Slicing a valley into transverse oscillators

(a) A particle in two dimensions has H = −∇² + V with V = x⁴/2 + 9x⁴y² (ħ²/2m = 1). E₀ is its lowest energy. Bound E₀ from below by solving for y at fixed x, and from above by a trial state.
(b) As in (a), with V = x⁴ + 9x⁴y².

Bounds are rounded outwards (lower ones down, upper ones up). Gaps and percentages come from the rounded numbers as printed.

(a) At fixed x the y oscillator has energy at least 3x². So E₀ is at least the lowest level of a particle on the line, for which now V = x⁴/2 + 3x². Its ground state is even, so work on x > 0. For real W(x), integrating ‖ψ′ + Wψ‖² by parts gives H = A†A + U, with A = d/dx + W and U = V + W′ − W² (W(0) = 0 leaves no boundary term). As A†A ≥ 0, E₀ ≥ inf U, and a number lies under U if the difference can be written with no negative term.

With W = ax, U = x⁴/2 + (3 − a²)x² + a, and inf U is largest near a = 1.81. For W = 7x/4,
  W′ = 7/4 and W² = 49x²/16
  U = x⁴/2 − x²/16 + 7/4
  U − 895/512 = x⁴/2 − x²/16 + 1/512 = (1/2)(x² − 1/16)² ≥ 0
so E₀ ≥ 895/512 > 1.74.

With W = bx² + ax, U = (1/2 − b²)x⁴ − 2abx³ + (3 − a²)x² + 2bx + a, and inf U is largest near a = 1.81 and b = 0.0971. For W = x²/10 + 9x/5,
  W′ = x/5 + 9/5 and W² = x⁴/100 + 9x³/25 + 81x²/25
  U = 49x⁴/100 − 9x³/25 − 6x²/25 + x/5 + 9/5
  U − 9/5 = 49x⁴/100 − 9x³/25 − 6x²/25 + x/5 = x(x − 2/3)²(49x/100 + 1271/5100) + (3/68)x(x − 64/45)² ≥ 0
so E₀ ≥ 9/5 = 1.8.

Upper bound, in the plane. Under ψ², let x and y be independent Gaussians with variances α and β, and means 0. The Gaussian has ⟨H⟩ = 1/(4α) + 1/(4β) + 3α²/2 + 27α²β, and α = 1/5 and β = 2/5 give E₀ ≤ 5/4 + 5/8 + 3/50 + 54/125 = 2367/1000 < 2.37.

So 1.80 ≤ E₀ ≤ 2.37, a gap of 27% of the zero-point energy. Numerically (uncertified) E₀ ≈ 2.129. On the same scale the lower bounds 1.74 and 1.80 miss it by 18% and 15%, and the upper by 11%. The problem on the line has its level near 1.841, so slicing causes 88% of the best lower bound's miss.

(b) At fixed x the y oscillator has energy at least 3x². So E₀ is at least the lowest level of a particle on the line, for which now V = x⁴ + 3x².

With W = ax, U = x⁴ + (3 − a²)x² + a, and inf U is largest near a = 1.88. For W = 2x,
  W′ = 2 and W² = 4x²
  U = x⁴ − x² + 2
  U − 7/4 = x⁴ − x² + 1/4 = (x² − 1/2)² ≥ 0
so E₀ ≥ 7/4 = 1.75.

With W = bx² + ax, U = (1 − b²)x⁴ − 2abx³ + (3 − a²)x² + 2bx + a, and inf U is largest near a = 1.87 and b = 0.177. For W = x²/6 + 11x/6,
  W′ = x/3 + 11/6 and W² = x⁴/36 + 11x³/18 + 121x²/36
  U = 35x⁴/36 − 11x³/18 − 13x²/36 + x/3 + 11/6
  U − 11/6 = 35x⁴/36 − 11x³/18 − 13x²/36 + x/3 = x(x − 2/3)²(35x/36 + 37/54) + 13x²/108 + 7x/243 ≥ 0
so E₀ ≥ 11/6 > 1.83.

Upper bound, in the plane. The Gaussian has ⟨H⟩ = 1/(4α) + 1/(4β) + 3α² + 27α²β, and α = 1/6 and β = 2/3 give E₀ ≤ 3/2 + 3/8 + 1/12 + 1/2 = 59/24 < 2.46.

So 1.83 ≤ E₀ ≤ 2.46, a gap of 28% of the zero-point energy. Numerically (uncertified) E₀ ≈ 2.211. On the same scale the lower bounds 1.75 and 1.83 miss it by 21% and 17%, and the upper by 11%. The problem on the line has its level near 1.931, so slicing causes 73% of the best lower bound's miss.